A sum of squares for three coupled anharmonic coordinates

(a) A particle in three dimensions has H = −∇² + V with V = 4x⁴ − x²z² + y⁴/4 + y²z²/4 + z⁴ (ħ²/2m = 1). E₀ is its lowest energy. Enclose E₀ between a sum of squares and a Gaussian.
(b) As in (a), with V = 4x⁴ − x²z² + y⁴ + y²z²/4 + z⁴.

Bounds are rounded outwards (lower ones down, upper ones up). Gaps and percentages come from the rounded numbers as printed.

(a) For any real vector field W, H = ΣAᵢ†Aᵢ + U with Aᵢ = ∂ᵢ + Wᵢ and U = V + div W − |W|². So E₀ ≥ min U.

W = (x, y, z) has div W = 3 and |W|² = x² + y² + z², so
  U = 4x⁴ − x²z² + y⁴/4 + y²z²/4 + z⁴ − x² − y² − z² + 3
    = 4(x² − z²/8 − 1/8)² + (1/4)(y² + z²/2 − 2)² + (7/8)(z² − 5/14)² + 409/224
and E₀ ≥ 409/224 > 1.82.

W = (4x/3, 2y/3, z) has div W = 3 and |W|² = 16x²/9 + 4y²/9 + z², so
  U = 4x⁴ − x²z² + y⁴/4 + y²z²/4 + z⁴ − 16x²/9 − 4y²/9 − z² + 3
    = 4(x² − z²/8 − 2/9)² + (1/4)(y² + z²/2 − 8/9)² + (7/8)(z² − 4/7)² + 1315/567
and E₀ ≥ 1315/567 > 2.31.

Upper bound. Let ψ² be Gaussian with variances (α, β, δ) and mean 0, so that its kinetic energy is 1/(4α) + 1/(4β) + 1/(4δ). Here ⟨V⟩ = 12α² − αδ + 3β²/4 + βδ/4 + 3δ². With α = 1/5, β = 3/5 and δ = 2/5, E₀ ≤ (5/4 + 5/12 + 5/8) + (12/25 − 2/25 + 27/100 + 3/50 + 12/25) = 2101/600 < 3.51.

So 2.31 ≤ E₀ ≤ 3.51, a gap of 36% of the zero-point energy. Numerically (uncertified) E₀ ≈ 3.376. On the same scale the lower bounds 1.82 and 2.31 miss it by 46% and 32%, and the upper by 4.0%.

(b) W = (x, y, z) has div W = 3 and |W|² = x² + y² + z², so
  U = 4x⁴ − x²z² + y⁴ + y²z²/4 + z⁴ − x² − y² − z² + 3
    = 4(x² − z²/8 − 1/8)² + (y² + z²/8 − 1/2)² + (59/64)(z² − 32/59)² + 2281/944
and E₀ ≥ 2281/944 > 2.41.

W = (3x/2, y, z) has div W = 7/2 and |W|² = 9x²/4 + y² + z², so
  U = 4x⁴ − x²z² + y⁴ + y²z²/4 + z⁴ − 9x²/4 − y² − z² + 7/2
    = 4(x² − z²/8 − 9/32)² + (y² − 1/2)² + (15/16)(z² − 41/60)² + y²z²/4 + 599/240
and E₀ ≥ 599/240 > 2.49.

Upper bound. Here ⟨V⟩ = 12α² − αδ + 3β² + βδ/4 + 3δ². With α = 1/4, β = 1/3 and δ = 1/3, E₀ ≤ (1 + 3/4 + 3/4) + (3/4 − 1/12 + 1/3 + 1/36 + 1/3) = 139/36 < 3.87.

So 2.49 ≤ E₀ ≤ 3.87, a gap of 37% of the zero-point energy. Numerically (uncertified) E₀ ≈ 3.750. On the same scale the lower bounds 2.41 and 2.49 miss it by 36% and 34%, and the upper by 3.2%.